The best shape of cluster for the Hubbard model on the square lattice of coupled ladders at n = 3/4

Spin-½ electrons move on an infinite two-dimensional lattice with sites A and B in each cell. Each cell's bonds, with the far end's cell offset in brackets, are of three types:
  α (in ladders): A–B, with t = 1
  β (in ladders): A–A(0,1), B–B(0,1), with t = 1
  γ (between ladders): B–A(1,0), with t = 0.3
Each site has four bonds.

  H = −Σ_bonds t T_ij + Σ_sites U d_i,

with T_ij = Σ_σ (c†_iσ c_jσ + h.c.), n_i = n_i↑ + n_i↓ and d_i = n_i↑ n_i↓. Here U = 4. There are n = 3/4 electrons per site, or 3/2 per cell, and e is the ground-state energy per site.

Which of these clusters of six sites gives the highest lower bound on e? Sites are named by position, so B10 is site B of cell (1,0).
  (a) A01 B01 A11 B11 A20 A21
  (b) A00 A01 B01 B02 B03 A13
  (c) A00 B00 B01 B02 A12 A13
  (d) A01 B01 B10 A11 B11 B12
  (e) A01 B01 A10 A11 B11 A12
  (f) B01 A10 B10 A11 B11 A20
  (g) A00 B00 A01 B01 A02 A11
  (h) A00 B00 A01 B01 B02 A11
  (i) A00 B00 A01 B01 A10 A11

Bounds are rounded outwards (lower ones down, upper ones up). Gaps come from the printed numbers.

Averaging a ground state over the lattice's symmetries keeps its energy and gives equivalent terms equal means. All sites are equivalent. So if a cluster operator h has the same total coefficient, for each type of term, as one cell of H − μ Σ n_i, then 2e − 1.5μ = ⟨h⟩, which is at least the lowest level λ of h over all sectors of particle number and Sᶻ. Each bound has its own best μ, and a cluster's means refer to a mixture of the lowest states of h with the right density. A cell has one α bond, two β bonds and one γ bond, so with the sites numbered as listed, equal weights are:
cluster | bonds | shape | weight of a bond (α, β, γ) | of a site
(a) | α 12 34, β 56, γ 23 46 | path | 1/2, 2, 1/2 | 1/3
(b) | α 23, β 12 34 45, γ 56 | path | 1, 2/3, 1 | 1/3
(c) | α 12, β 23 34 56, γ 45 | path | 1, 2/3, 1 | 1/3
(d) | α 12 45, β 35 56, γ 24 | tree | 1/2, 1, 1 | 1/3
(e) | α 12 45, β 34 46, γ 24 | tree | 1/2, 1, 1 | 1/3
(f) | α 23 45, β 24 35, γ 14 36 | 4-ring, two dangling sites | 1/2, 1, 1/2 | 1/3
(g) | α 12 34, β 13 24 35, γ 46 | 4-ring, two dangling sites | 1/2, 2/3, 1 | 1/3
(h) | α 12 34, β 13 24 45, γ 46 | 4-ring, two dangling sites | 1/2, 2/3, 1 | 1/3
(i) | α 12 34, β 13 24 56, γ 25 46 | two 4-rings | 1/2, 2/3, 1/2 | 1/3

Upper bounds come from trial states. Uncorrelated sites, filled at random so as to minimize just the on-site terms, have energy 0. A Hartree–Fock state in a tripled cell (local spins up to 0.21, hardly any net spin) gives e ≤ −0.8424. Separate strips holding 3/4 of the bonds, in matrix-product states of bond dimension 120, give e ≤ −0.9594. A gap is the distance from a lower bound to −0.9594, relative to the energy 0.9594 gained over the uncorrelated sites.

Each bound is at its best μ. N lists the particle numbers in one optimal mixture, with uncertified probabilities.
cluster | equal weights | optimized weights | gap | N | seconds
(a) | −2.2418 | −1.9032 | 98% | 4 (0.50), 5 (0.50) | 0.6
(b) | −1.6666 | −1.5816 | 65% | 4 (0.50), 5 (0.50) | 0.5
(c) | −1.7118 | −1.6198 | 69% | 4 (0.50), 5 (0.50) | 0.5
(d) | −1.6416 | −1.4412 | 50% | 4 (0.534), 5 (0.432), 6 (0.034) | 0.5
(e) | −1.5807 | −1.3176 | 37% | 3 (0.02), 4 (0.46), 5 (0.52) | 0.7
(f) | −1.5447 | −1.4445 | 51% | 4 (0.50), 5 (0.50) | 0.3
(g) | −1.3869 | −1.3224 | 38% | 4 (0.50), 5 (0.50) | 0.6
(h) | −1.3703 | −1.2426 | 30% | 4 (0.50), 5 (0.50) | 0.8
(i) | −1.4522 | −1.4074 | 47% | 4 (0.50), 5 (0.50) | 0.4

Cluster (h) is best either way. More bonds do not settle it: (i) has 7, against 6 in (h). Reweighting helps (a) most, by 0.3386.

The weights of (a), at μ = −1.23, round to
  h = −0.26 T_12 − 0.74 T_34 − 2 T_56 − 0.1 T_23 − 0.2 T_46 + 0.33 d_1 + 0.41 d_2 + 0.96 d_3 + 1.11 d_4 + 2.45 d_5 + 2.74 d_6 + 0.09 n_1 + 0.09 n_2 + 0.27 n_3 + 0.25 n_4 + 0.89 n_5 + 0.87 n_6.
With 0, 1, 2, … electrons the lowest levels are about 0.00, −1.14, −1.67, −1.86, −1.962, −1.961, −1.89, −1.33, −0.60, 1.01, 3.05, 7.44, 12.92. The proved minimum gives e ≥ [−1.9618 − 1.23 × 1.5]/2 = −1.9034. A separate certificate, not shown, has less rounded coefficients, and its own minimum over all particle numbers gives −1.9032.

The weights of (e), at μ = 0.54, round to
  h = −T_45 − 2(T_34 + T_46)/2 − 0.3 T_24 + 1.54(d_3 + d_6)/2 + 5.69 d_4 + 0.77 d_5 − 0.24(n_3 + n_6)/2 − 0.72 n_4 − 0.12 n_5.
The levels are about 0.00, −2.20, −3.446, −3.446, −3.447, −3.447, −3.447, −3.444, −3.38, −2.82, −2.25, 0.25, 5.84. The proved minimum gives e ≥ [−3.4467 + 0.54 × 1.5]/2 ≥ −1.3184. A separate certificate with less rounded coefficients gives −1.3176.

For (h), at μ = 0.64, h is the sum over rows of the coefficient times the average of the operators.
operators | equal share | mean at equal shares (uncertified) | optimized coefficient, rounded
T_ij on α bonds, total −1:
  T_12 | 1/2 | 0.83 | −0.28
  T_34 | 1/2 | 0.37 | −0.72
T_ij on β bonds, total −2:
  T_13 | 1/3 | 1.42 | −0.27
  T_24 | 1/3 | 1.03 | −0.94
  T_45 | 1/3 | 1.31 | −0.79
d_i, total 8:
  d_1 | 1/6 | 0.11 | 0.65
  d_2 | 1/6 | 0.04 | 1.48
  d_3 | 1/6 | 0.06 | 0.8
  d_4 | 1/6 | 0.14 | 4.12
  d_5 | 1/6 | 0.07 | 0.87
  d_6 | 1/6 | 0.01 | 0.08
n_i, total −1.28:
  n_1 | 1/6 | 0.84 | −0.07
  n_2 | 1/6 | 0.53 | −0.38
  n_3 | 1/6 | 0.72 | −0.18
  n_4 | 1/6 | 0.86 | −0.49
  n_5 | 1/6 | 0.78 | −0.12
  n_6 | 1/6 | 0.76 | −0.04
The terms that leave no choice add −0.3 T_46.
The levels are about 0.00, −1.86, −3.07, −3.32, −3.445, −3.445, −3.422, −3.32, −2.76, −2.04, −1.17, 1.18, 5.44. The proved minimum gives e ≥ [−3.4453 + 0.64 × 1.5]/2 ≥ −1.2427. A separate certificate with less rounded coefficients gives −1.2426. Equal weights let ⟨T_12⟩ exceed ⟨T_34⟩ by 0.46, and the optimum brings both to about 0.70.

The gap 0.2832 of (h) splits among the terms of H by the difference of their uncertified means:
term | coefficient per site | mean in the bound | in the best trial state | part of the gap
T_ij on α bonds | −0.5 | 0.6987 | 0.6616 | 0.0186
T_ij on β bonds | −1 | 1.0751 | 0.8710 | 0.2041
T_ij on γ bonds | −0.15 | 0.6194 | 0.0000 | 0.0929
d_i | 4 | 0.0687 | 0.0606 | −0.0324

Two shapes can share H, each adding its own λ. Pairing (h) with (a), (b), (c), (d), (e), (f), (g) or (i) gains nothing at this precision.

Result: −1.2426 ≤ e ≤ −0.9594, a gap of 30%. The lower bound comes from the separate certificate for cluster (h). The best mean-field energy found, −0.8424, is too high by 0.1170 to 0.4002.

With U tripled, the optimized bounds become (a) −1.4340, (b) −1.1886, (c) −1.2224, (d) −1.1054, (e) −1.0380, (f) −1.0778, (g) −1.0003, (h) −0.9541 and (i) −1.0502, so the lead is unchanged.